A few dressed operators in place of all of T1 and T2: one N=O bond and two lone pairs of nitrosyl fluoride with its O–N–F angle at 140°

Nitrosyl fluoride (FNO, SMILES O=NF), with its O–N–F angle set to 140°. It lies in the xy plane. Bond lengths in Å: O–N 1.14. We keep 8 electrons in 6 delocalized RHF/6-31G orbitals, named by their main parts, and freeze the other 16. Filled in the mean field: 1 = σ(O–N) + sp(O), 2 = σ(O–N) − sp(O), 3 = πz(O–N), 4 = p(O). Empty: 5 = πz*(O–N), 6 = σ*(O–N).

H = Σ h_pq E_pq + ½ Σ (pq|rs)(E_pq E_rs − δ_qr E_ps), where E_pq = a_p†a_q + b_p†b_q, and a and b annihilate up and down electrons. Our bounds are for this finite model, defined by these rounded integrals, with h_pq = h_qp, (pq|rs) = (qp|rs) = (rs|pq) and all others zero. Repulsion integrals under 8 were replaced by their mean field. All energies are in millihartree.
h11 = −6301, h22 = −5348, h33 = −4819, h44 = −5149, h55 = −4147, h66 = −4309, h12 = −38, h14 = −53, h16 = −650, h24 = −29, h26 = −182, h35 = −737
(11|11) = 867, (11|22) = 662, (11|33) = 659, (11|44) = 700, (11|55) = 614, (11|66) = 786, (22|22) = 804, (22|33) = 591, (22|44) = 679, (22|55) = 538, (22|66) = 629, (33|33) = 600, (33|44) = 583, (33|55) = 576, (33|66) = 621, (44|44) = 730, (44|55) = 525, (44|66) = 631, (55|55) = 617, (55|66) = 626, (66|66) = 781
(12|12) = 103, (13|13) = 95, (14|14) = 109, (15|15) = 41, (16|16) = 155, (23|23) = 46, (24|24) = 66, (25|25) = 47, (26|26) = 96, (34|34) = 26, (35|35) = 188, (36|36) = 32, (45|45) = 17, (46|46) = 34, (56|56) = 43
(11|12) = 83, (11|14) = 14, (11|16) = 105, (11|26) = −25, (11|35) = 79, (22|12) = −68, (22|16) = 74, (22|24) = 18, (22|26) = 91, (22|35) = 155, (33|12) = 13, (33|14) = 10, (33|16) = 60, (33|26) = −8, (33|35) = 64, (44|12) = −37, (44|14) = 18, (44|16) = 128, (44|24) = 12, (44|26) = 44, (44|35) = 141, (55|12) = 45, (55|26) = −48, (55|35) = −29, (66|12) = 89, (66|16) = 47, (66|26) = −43, (66|35) = 18
(12|16) = −42, (12|26) = −73, (12|35) = −88, (12|46) = 9, (13|15) = 32, (13|23) = −23, (13|25) = −51, (13|36) = 14, (13|56) = 50, (14|24) = −48, (14|26) = 11, (14|46) = 37, (15|23) = −34, (15|25) = −17, (15|36) = 31, (16|24) = 13, (16|26) = 72, (16|35) = 121, (16|46) = −8, (23|25) = 30, (23|36) = −13, (24|35) = 12, (24|46) = −12, (25|56) = −23, (26|35) = 91, (34|45) = 15, (35|46) = −8

Can we bound the energy E of the lowest singlet to within 0.5 with a few well-chosen sums of cubic operators? The variational 2-RDM (two-electron reduced density matrix) lower bound, or bootstrap, is a semidefinite program. Its unknowns are the one- and two-body moments (expectation values), and it minimizes ⟨H⟩ under conditions that the true state meets. The moments that it finds, the minimizer, need not be those of any state. They can be taken real, and averaged over spin rotations and the changes of orbitals' signs that leave H unchanged. We start with the sum rules ⟨N⟩ = 8, ⟨E_pq N⟩ = 8⟨E_pq⟩ and ⟨S²⟩ = 0, and with ⟨O†O⟩ ≥ 0 for every O that removes two electrons (the P condition), adds two (Q) or moves one (G). The three-index conditions T1 and T2 are large, so we impose them only on a few chosen operators, such as eigenvectors of their matrices at the current minimizer. Each can give a separate inequality, or a row of a small matrix, which covers their combinations too. At each step we try further conditions, shortlist them by their results, and from that list keep the cheapest that meets the target, or else the cheapest that gains at least nine tenths as much as the best.

For orbital 1, say, α1 = a1†a1, β1 = b1†b1, α1′ = 1 − α1, n1 = E11, m1 = 2 − n1, S1 is its spin, and z1 and d1 project on zero and double occupation. A configuration lists the number of electrons in each orbital. The upper bound comes from a trial state, here the lowest singlet eigenvector, at −25707.04. Its main configurations, with their weights rounded down, are 222200 94.8%, 220220 3.2%, 211211 0.57%, 121211 0.51%, 221210 0.25%, 022202 0.13%. Numbers are computed in floating point unless they are called proved. Proved bounds are rounded outwards. Unproved energies and gains can be off by 1 in their last digit, as we round them so that they add up. Working uses the printed numbers, an expectation value given without working uses the unrounded moments, and a 0 may be a small number rounded.

Step 1. P, Q and G give −25709.84, which leaves a gap of 2.80. We show a few of the moments, rounded, in units of 10⁻⁴. We mostly pick ones that differ a lot from the trial state's, or that a test below depends on.
moment | meaning | trial state | minimizer
m3 | holes in πz(O–N) | 799 | 848
n5 | electrons in πz*(O–N) | 816 | 874
z2 | orbital 2 empty | 19 | 27
m3n5 | holes in πz(O–N) times electrons in πz*(O–N) | 1455 | 1585
E53² | a pair from πz(O–N) to πz*(O–N) | −3533 | −3661
E61² | a pair from orbital 1 to σ*(O–N) | −767 | −888
E21n6 | an electron from orbital 1 to orbital 2, times electrons in σ*(O–N) | −118 | −128
Against the trial state, the minimizer changes the terms of H that move no electrons by +4.56. Among the others, it saves most on moving a pair from πz(O–N) to πz*(O–N) (−2.40), then a pair from orbital 1 to σ*(O–N) (−1.88), then a pair from orbital 2 to σ*(O–N) (−1.27).

Erdahl's T1 condition is ⟨O†O + OO†⟩ ≥ 0 for any sum O of products of three annihilators. The three-body terms cancel. T2 is like T1, but for products of a creator followed by two annihilators.
We count one eigenvector for each spin multiplet, and mark the quartets with a star. T1's lowest eigenvalues are −25, −20, −15, −11, −5.1, −3.8, −2.2. T2's lowest eigenvalues are −43, −38, −35, −32, −26, −25, −23*. The lowest eigenvector of T2 begins 0.55 a3†a5b3 − 0.35 b5†b5b3 − 0.31 a5†b5a3 − 0.29 a3†b5a3 + 0.26 b3†b5b3. These terms carry 67% of its weight, and on their own give ⟨O†O + OO†⟩ = 90, so the small terms are what makes it negative.

To find the numbered tests, we scan thousands of simple three-index inequalities at the minimizer, and pick a few that it breaks, favouring short ones with a large estimated gain.

(1) This tests the amplitude for moving an electron from orbital 1 to orbital 2 with the T2 operators u = b2†a2a6, v = b1†a2a6 and w = b2†a1a6, writing (u,v) for ⟨u†v + vu†⟩.
(u,u) = ⟨α2β2′α6 + α2′β2α6′⟩ = ⟨½ m2 − z2 + ⅔ S2·S6⟩ = ½(119) − 27 + ⅔(−44) ≈ 3.2
(v,v) = ⟨β1′α2α6 + β1α2′α6′⟩ = ⟨½ m2 − ¼ m1m2 + ¼ m1n6 − ¼ m2n6 + ⅓ S1·S2 + ⅓ S1·S6 + ⅓ S2·S6⟩ = ½(119) − ¼(24) + ¼(163) − ¼(159) + ⅓(−7) + ⅓(−26) + ⅓(−44) ≈ 28.8
(w,w) = ⟨α1β2′α6 + α1′β2α6′⟩ = ⟨½ m1 − ¼ m1m2 − ¼ m1n6 + ¼ m2n6 + ⅓ S1·S2 + ⅓ S1·S6 + ⅓ S2·S6⟩ = ½(103) − ¼(24) − ¼(163) + ¼(159) + ⅓(−7) + ⅓(−26) + ⅓(−44) ≈ 18.8
(u,v) = ⟨b2†b1α2′ − b2†b1α6⟩ = ⟨½ m2E21 − ⅓ E21n6 − ⅙ E61E26⟩ = ½(−16) − ⅓(−128) − ⅙(139) = 11.5
(u,w) = ⟨−a2†a1 + a2†a1β2′ + a2†a1α6⟩ = ⟨−½ E21 + ½ m2E21 + ⅙ E21n6 − ⅙ E61E26⟩ = −½(−84) + ½(−16) + ⅙(−128) − ⅙(139) = −10.5
(v,w) = ⟨−a2†b2†b1a1⟩ = ⟨−½ E21²⟩ = −½(41) = −20.5
For O = 4u − v + w, (O,O) = 16(3.2) + 28.8 + 18.8 − 8(11.5) + 8(−10.5) − 2(−20.5) ≈ −36, which is impossible. The trial state gives 19.1. Mixing in 36/55.1 ≈ 65% of the trial state would repair it, so alone it can close at most that much of the gap.

T2′ extends T2 by letting each of its two squares add its own single annihilators, on any of the same orbitals, to O. Three sets in braces give the orbitals for each of O's three factors. Eigenvectors halfway to the trial state are taken at the mean of its moments and the minimizer's. Hastings's perturbative operators are [T, a_p] for empty p and [T†, a_p] for filled p, where T = ½ Σ (pi|qj) E_pi E_qj/(ε_i + ε_j − ε_p − ε_q), over filled i, j and empty p, q, has the double excitations of first-order perturbation theory, and ε is the diagonal of the Fock matrix.
A condition's cost is its number of Lagrange multipliers: one for an equation or inequality, and r(r + 1)/2 for each spin block with r rows, which makes 2034 for P, Q and G. Its gain is the rise in the bound when we add it and solve again.
condition | cost | gain
lowest T1 eigenvector | 1 | 0.32
lowest T2 eigenvector | 1 | 0.45
(1) alone | 1 | 0.03
5 lowest T1 eigenvectors as separate inequalities | 5 | 0.42
5 lowest T2 eigenvectors as separate inequalities | 5 | 0.47
5 lowest T1 eigenvectors as one matrix | 15 | 0.48
5 lowest T1 eigenvectors halfway to the trial state as one matrix | 15 | 0.55
5 lowest T2 eigenvectors as one matrix | 15 | 0.48
10 lowest T2 eigenvectors as one matrix | 39 | 0.85
T2 on {1,2,6}†{3,5}{3,5} | 84 | 0.18
T2′ on the commutators [H, a_p] | 171 | 0.00
T2′ on the perturbative operators | 171 | 0.04
We keep the 10 lowest T2 eigenvectors as one matrix, and the gap falls to 1.95.

Step 2.
moment | meaning | trial state | minimizer
d5 | πz*(O–N) doubly occupied | 340 | 350
n5 | electrons in πz*(O–N) | 816 | 836
S1·S3 | spin correlation of orbital 1 and πz(O–N) | −24 | −30
S1·S5 | spin correlation of orbital 1 and πz*(O–N) | 13 | 16
E61² | a pair from orbital 1 to σ*(O–N) | −767 | −855

T1's lowest eigenvalues are −6.7, −4.7, −4.5, −3.6, −2.8, −2.5, −2.0. T2's lowest eigenvalues are −12, −11, −10, −9.4, −9.2, −8.7, −7.9. The lowest eigenvector of T2 begins 0.38 a1†b2a2 − 0.27 a5†b5a1 − 0.24 a1†a2b1 − 0.24 a5†b5a2 − 0.23 a3†a5b1. These terms carry 39% of its weight, and on their own give ⟨O†O + OO†⟩ = 35.

(2) This tests the amplitude for moving an electron from orbital 1 to orbital 2 with the T2 operators u = b5†a3a5, v = b1†a1a3 and w = b1†a2a3.
(u,u) = ⟨α3α5β5′ + α3′α5′β5⟩ = ⟨½ n5 − d5 + ⅔ S3·S5⟩ = ½(836) − 350 + ⅔(−91) ≈ 7.3
(v,v) = ⟨α1β1′α3 + α1′β1α3′⟩ = ⟨½ m1 − z1 + ⅔ S1·S3⟩ = ½(100) − 20 + ⅔(−30) = 10
(w,w) = ⟨β1′α2α3 + β1α2′α3′⟩ = ⟨½ m1 − ¼ m1m2 − ¼ m1m3 + ¼ m2m3 + ⅓ S1·S2 + ⅓ S1·S3 + ⅓ S2·S3⟩ = ½(100) − ¼(25) − ¼(59) + ¼(66) + ⅓(−6) + ⅓(−30) + ⅓(−5) ≈ 32
(u,v) = ⟨a1†b5†b1a5⟩ = ⟨−⅔ S1·S5⟩ = −⅔(16) ≈ −10.7
(u,w) = ⟨a2†b5†b1a5⟩ = ⟨⅙ E21n5 + ⅓ E51E25⟩ = ⅙(−47) + ⅓(−6) ≈ −9.8
(v,w) = ⟨a2†a1β1′ − a2†a1α3′⟩ = ⟨½ E21m1 − ⅙ E21m3 − ⅙ E23E31⟩ = ½(−18) − ⅙(−56) − ⅙(5) = −0.5
For O = 4u + 3v + w, (O,O) = 16(7.3) + 9(10) + 32 + 24(−10.7) + 8(−9.8) + 6(−0.5) ≈ −99, which is impossible. The trial state gives 45.

To search for good orbitals for a type of condition, we estimate the gains of many choices, solve with up to three of the most promising, and list the best. Other candidates may just take the orbitals of a numbered test. In all we solve with 12 conditions, and list 10.
condition | cost | gain
lowest T1 eigenvector | 1 | 0.14
lowest T2 eigenvector | 1 | 0.34
5 lowest T1 eigenvectors as separate inequalities | 5 | 0.31
5 lowest T2 eigenvectors as separate inequalities | 5 | 0.62
(2) with any coefficients | 6 | 0.08
5 lowest T1 eigenvectors as one matrix | 15 | 0.33
5 lowest T1 eigenvectors halfway to the trial state as one matrix | 15 | 0.36
5 lowest T2 eigenvectors as one matrix | 15 | 0.62
T2 on {1,2}†{5}{1,2} | 46 | 0.11
5 lowest T2 eigenvectors in one matrix with those kept | 94 | 0.80
We keep the 5 lowest T2 eigenvectors in one matrix with those kept, and the gap falls to 1.15.

Step 3. The unit is now 10⁻⁵.
moment | meaning | trial state | minimizer
m3 | holes in πz(O–N) | 7986 | 7768
z4 | p(O) empty | 36 | 55
S1·S4 | spin correlation of orbital 1 and p(O) | −1 | 12
S2·S5 | spin correlation of orbital 2 and πz*(O–N) | 32 | 8
E61E53 | electrons from orbital 1 to σ*(O–N) and from πz(O–N) to πz*(O–N) | −12539 | −12867

T1's lowest eigenvalues are −34, −29, −20, −15, −13, −13, −3.9. T2's lowest eigenvalues are −78, −66, −61, −54, −53, −50, −50*. The lowest eigenvector of T2 begins 0.42 b4†b6b1 − 0.38 a5†b6a3 − 0.36 b5†b6b3 + 0.23 a4†b6a1 − 0.21 a6†a6b1. These terms carry 55% of its weight, and on their own give ⟨O†O + OO†⟩ = 1349.

(3) This tests the spins and occupations of orbital 1 and p(O) with the T2′ operators u = a4E41 and v = m4a1.
(u,u) = ⟨m4 − z4 − 2 S1·S4⟩ = 119 − 55 − 2(12) = 40
(v,v) = ⟨m4 + 2 z4⟩ = 119 + 2(55) = 229
(u,v) = ⟨½ m4 + z4⟩ = ½(119) + 55 = 114.5
For O = 2u − v, (O,O) = 4(40) + 229 − 4(114.5) = −69, which is impossible. The trial state gives 32.

condition | cost | gain
(3) with any coefficients | 3 | 0.01
5 lowest T1 eigenvectors as separate inequalities | 5 | 0.05
5 lowest T2 eigenvectors as separate inequalities | 5 | 0.17
5 lowest T2 eigenvectors halfway to the trial state as one matrix | 11 | 0.23
5 lowest T1 eigenvectors as one matrix | 15 | 0.08
5 lowest T1 eigenvectors halfway to the trial state as one matrix | 15 | 0.09
5 lowest T2 eigenvectors as one matrix | 15 | 0.18
T2 on {4}†{4}{1,3,5} | 27 | 0.02
9 lowest T1 eigenvectors as one matrix | 45 | 0.09
T2′ on the perturbative operators | 171 | 0.00
5 lowest T2 eigenvectors in one matrix with those kept | 174 | 0.25
We keep the 5 lowest T2 eigenvectors halfway to the trial state as one matrix, and the gap falls to 0.92.

Step 4. The unit is now 10⁻⁴.
moment | meaning | trial state | minimizer
d5 | πz*(O–N) doubly occupied | 340 | 348
m3 | holes in πz(O–N) | 799 | 808
n5 | electrons in πz*(O–N) | 816 | 832
E53² | a pair from πz(O–N) to πz*(O–N) | −3533 | −3563
E61² | a pair from orbital 1 to σ*(O–N) | −767 | −806
Against the trial state, the minimizer changes the terms of H that move no electrons by +0.49. Among the others, it saves most on moving a pair from orbital 1 to σ*(O–N) (−0.61), then a pair from πz(O–N) to πz*(O–N) (−0.56), then a pair from orbital 2 to πz*(O–N) (−0.29).

T1's lowest eigenvalues are −2.7, −2.2, −1.0, −1.0, −0.9, −0.9. T2's lowest eigenvalues are −4.6, −4.2, −3.8, −3.7, −3.4, −3.2, −3.0. The lowest eigenvector of T2 begins 0.42 a3†b3a3 + 0.39 a3†a6b1 + 0.26 a3†a6b2 + 0.24 a6†a6b3 − 0.21 a6†b6a3. These terms carry 50% of its weight, and on their own give ⟨O†O + OO†⟩ = 1688.

condition | cost | gain
lowest T1 eigenvector | 1 | 0.05
5 lowest T1 eigenvectors as separate inequalities | 5 | 0.06
5 lowest T2 eigenvectors as separate inequalities | 5 | 0.12
5 lowest T1 eigenvectors as one matrix | 15 | 0.08
5 lowest T2 eigenvectors as one matrix | 15 | 0.13
5 lowest T2 eigenvectors halfway to the trial state as one matrix | 15 | 0.17
6 lowest T1 eigenvectors as one matrix | 21 | 0.08
5 lowest T2 eigenvectors in one matrix with those kept | 259 | 0.28
We keep the 5 lowest T2 eigenvectors in one matrix with those kept, and the gap falls to 0.64.

Step 5.
moment | meaning | trial state | minimizer
m3 | holes in πz(O–N) | 799 | 817
n5 | electrons in πz*(O–N) | 816 | 833
m3n5 | holes in πz(O–N) times electrons in πz*(O–N) | 1455 | 1486
E53² | a pair from πz(O–N) to πz*(O–N) | −3533 | −3568
E62E53 | electrons from orbital 2 to σ*(O–N) and from πz(O–N) to πz*(O–N) | −1486 | −1520

T1's lowest eigenvalues are −2.4, −1.4, −1.0, −0.6, −0.2, −0.2, −0.1. T2's lowest eigenvalues are −3.8, −3.7, −3.7, −3.2, −3.1, −2.7*, −2.7.

condition | cost | gain
5 lowest T1 eigenvectors as separate inequalities | 5 | 0.04
5 lowest T2 eigenvectors as separate inequalities | 5 | 0.06
3 lowest T1 eigenvectors halfway to the trial state as one matrix | 6 | 0.05
7 lowest T1 eigenvectors as separate inequalities | 7 | 0.04
5 lowest T1 eigenvectors as one matrix | 15 | 0.04
5 lowest T2 eigenvectors as one matrix | 15 | 0.07
5 lowest T2 eigenvectors halfway to the trial state as one matrix | 15 | 0.08
5 lowest T2 eigenvectors in one matrix with those kept | 384 | 0.12
We keep the 5 lowest T2 eigenvectors in one matrix with those kept, and the gap falls to 0.52.

Step 6.
moment | meaning | trial state | minimizer
m3 | holes in πz(O–N) | 799 | 850
n5 | electrons in πz*(O–N) | 816 | 868
m3n5 | holes in πz(O–N) times electrons in πz*(O–N) | 1455 | 1541
E53² | a pair from πz(O–N) to πz*(O–N) | −3533 | −3624
E62E53 | electrons from orbital 2 to σ*(O–N) and from πz(O–N) to πz*(O–N) | −1486 | −1539

T1's lowest eigenvalues are −1.5, −1.3, −0.9, −0.5. T2's lowest eigenvalues are −2.8, −2.5, −2.5, −2.4, −2.2, −2.1, −1.9. The lowest eigenvector of T2 begins 0.51 b5†b5b3 + 0.32 a5†b5a3 + 0.18 a5†a5b3 + 0.18 a3†b5a5 + 0.18 a3†b3a3. These terms carry 46% of its weight, and on their own give ⟨O†O + OO†⟩ = 259.

condition | cost | gain
lowest T1 eigenvector | 1 | 0.01
4 lowest T1 eigenvectors as separate inequalities | 4 | 0.01
5 lowest T2 eigenvectors as separate inequalities | 5 | 0.03
4 lowest T1 eigenvectors as one matrix | 10 | 0.02
4 lowest T1 eigenvectors halfway to the trial state as one matrix | 10 | 0.02
10 lowest T2 eigenvectors as separate inequalities | 10 | 0.05
5 lowest T2 eigenvectors as one matrix | 15 | 0.04
5 lowest T2 eigenvectors in one matrix with those kept | 534 | 0.08
We keep the 5 lowest T2 eigenvectors as separate inequalities, and the gap falls to 0.49.

These six additions cost 792, and meet the target. Leaving out each addition in turn would lose 0.00, 0.00, 0.00, 0.00, 0.15 and 0.03. So step 4's addition, the costliest that the target can spare, could now be dropped, which would save 259 and leave a gap of 0.49. For comparison, P, Q and G would leave 1.50 with all of T1 at a cost of 2695, or 0.04 with all of T2′ at a cost of 30201.

For the conditions that we kept, the Lagrange multipliers write H as a constant plus terms with nonnegative expectation values (a sum-of-squares certificate, too long to print). Rounding them and the trial state, checking in exact arithmetic and rounding the result outwards proves −25707.54 ≤ E ≤ −25707.04.
Evaluating the certificate in the trial state shows where the remaining gap is, rounded so as to add up: 0.06 in Q, 0.13 in G, 0.05 in step 4's addition, 0.21 in step 5's addition and 0.04 in step 6's addition. The other conditions have under 0.01 each.